Ising model on the honeycomb bilayer, with J₁, J₁′, J₂ and h

The infinite honeycomb bilayer consists of the integer points (x, y, z) with z = 0 or 1 and x − y not divisible by 3, with metric R² = x² + xy + y² + z². Each site has a spin σ = ±1, and H = Σ J σᵢσⱼ − Σ h σᵢ, counting each pair once, with couplings labelled by symmetry class.

class | R² | example | pairs per site
1 | 1 | (1,0,0) to (0,1,0), Δz = 0 | 3/2
1′ | 1 | (1,0,0) to (1,0,1), Δz = ±1 | 1/2
2 | 2 | (0,1,0) to (1,0,1) | 3/2

Bound the ground-state energy per site, E₀, for (J₁, J₁′, J₂, h) = (2, 1, 1, 9), (4, −1, −2, 1) and (−4, 4, −2, 1).

With spatial averages M = ⟨σ⟩ and C = ⟨σᵢσⱼ⟩, the energy per site is E = (3/2)J₁C₁ + (1/2)J₁′C₁′ + (3/2)J₂C₂ − hM. An inequality that holds in every state of a small cluster can be averaged over all the cluster's symmetry images. That makes it a linear constraint on these moments in any configuration, periodic or not. Below, a, b, c, … are the values on a cluster's sites, in order, and brackets give the classes of their pairs. Each step adds a constraint that the last optimum violates, and minimizes E again. The steps were picked from a wider search, with the final certificate known.

For (2, 1, 1, 9), E = −9M + 3C₁ + (1/2)C₁′ + (3/2)C₂. Term by term, E ≥ −14 at the moments (M, C₁, C₁′, C₂) = (1, −1, −1, −1).
On the pair a (1,0,0), b (0,1,0) [in class 1], L₁ = ⟨(1−a)(1−b)⟩ = 1 − 2M + C₁ ≥ 0. It was −2 at the last optimum; now linear programming gives E ≥ −8 at (1, 1, −1, −1).
On (0,1,0), (1,0,1) [in class 2], L₂ = ⟨(1−a)(1−b)⟩ = 1 − 2M + C₂ ≥ 0. It was −2; now E ≥ −5 at (1, 1, −1, 1).
On (1,0,0), (1,0,1) [in class 1′], L₃ = ⟨(1−a)(1−b)⟩ = 1 − 2M + C₁′ ≥ 0. It was −2, but (0, −1, −1, −1) still reaches −5.
On the right triangle a (1,0,0), b (0,1,0), c (1,0,1) [ab in class 1; ac in 1′; bc in 2], ⟨(a+b+c)²⟩ = 3 + 2C₁ + 2C₁′ + 2C₂ ≥ 1, as the sum is odd, so L₄ = 1 + C₁ + C₁′ + C₂ ≥ 0. It was −2; now E ≥ −14/3 at (1/3, −1/3, −1/3, −1/3).
On the square a (1,0,0), b (0,1,0), c (1,0,1), d (0,1,1) [ab, cd in 1; ac, bd in 1′; ad, bc in 2], ⟨(a+b+c+d−1)²⟩ = 5 − 8M + 4C₁ + 4C₁′ + 4C₂ ≥ 1, so L₅ = 1 − 2M + C₁ + C₁′ + C₂ ≥ 0. It was −2/3; now E ≥ −9/2 at (1/2, 0, 0, 0).
The certificate is E + 9/2 = (11/4)L₁ + (5/4)L₂ + (1/4)L₃ + (1/4)L₅, in which no term is negative. From above, a search of periodic cells suggests σ = −1 only where x − y + z ≡ 0 mod 3 (4-site cell). Per cell 3 of 6, 1 of 2 and 3 of 6 pairs are antiparallel, which matches the optimum, so E₀ = −9/2.
Relative to the ordering energy (a uniformly random configuration’s energy minus this one’s), 9/2, the gap went 211%, 78%, 11%, 11%, 3.7%, 0, and dropping one constraint reopens it to 122% (L₁), 56% (L₂), 11% (L₃) or 3.7% (L₅). For general couplings the multipliers are (3J₁ − J₁′ − 3J₂ + h)/4 on L₁, (3J₂ + h − 3J₁ − J₁′)/4 on L₂, (J₁′ + h − 3J₁ − 3J₂)/4 on L₃ and (3J₁ + J₁′ + 3J₂ − h)/4 on L₅. Varying h alone, the proof holds for 8 ≤ h ≤ 10. Below 8 the structure is beaten by σ = −1 only where x − y ≡ 1 mod 3 (4-site cell), with moments (0, −1, 1, −1). Above 10 it is beaten by σ = +1 everywhere, with moments (1, 1, 1, 1).

For (4, −1, −2, 1), E = −M + 6C₁ − (1/2)C₁′ − 3C₂. With L₁ to L₅, E ≥ −19/2 at (0, −1, 1, 1).
On the sites of L₄, (a+b−c)² ≥ 1 gives L₆ = 1 + C₁ − C₁′ − C₂ ≥ 0. It was −2; now E ≥ −17/2 at (0, −1, −1, 1).
The certificate is E + 17/2 = (1/2)L₁ + (1/2)L₆ + 5(1 + C₁) + (5/2)(1 − C₂). Take σ = −1 only where x − y + z ≡ 2 mod 3 (4-site cell). Per cell 6 of 6, 2 of 2 and 0 of 6 pairs are antiparallel, which matches the optimum, so E₀ = −17/2.
Relative to the ordering energy, 17/2, the gap went 12%, 0, and dropping one constraint reopens it to 12% (L₆). Dropping just L₁ costs nothing. For general couplings the multipliers are h/2 on L₁, −J₁′/2 on L₆, (3J₁ + J₁′ − h)/2 on (1 + C₁) and (J₁′ − 3J₂)/2 on (1 − C₂). Varying h alone, the proof holds for 0 ≤ h ≤ 11. Above 11 the structure is beaten by σ = +1 everywhere, with moments (1, 1, 1, 1).

For (−4, 4, −2, 1), E = −M − 6C₁ + 2C₁′ − 3C₂. With L₁ to L₆, E ≥ −11 at (0, 1, −1, 1).
On the sites of L₄, (a−b+c)² ≥ 1 gives L₇ = 1 − C₁ + C₁′ − C₂ ≥ 0. It was −2; now E ≥ −8 at (1, 1, 1, 1).
The certificate is E + 8 = (1/2)L₃ + (3/2)L₇ + (9/2)(1 − C₁) + (3/2)(1 − C₂). Take σ = +1 everywhere. Per cell 0 of 6, 0 of 2 and 0 of 6 pairs are antiparallel, which matches the optimum, so E₀ = −8.
Relative to the ordering energy, 8, the gap went 38%, 0, and dropping one constraint reopens it to 38% (L₇). Dropping just L₃ costs nothing. As M = 1 − (1/2)L₃ + (1/2)L₇ − (1/2)(1 − C₁) − (1/2)(1 − C₂), and M ≤ 1 always, any configuration within ε of E₀ has 1 − ε ≤ M ≤ 1.

The searches whose results were kept took 0.5 s.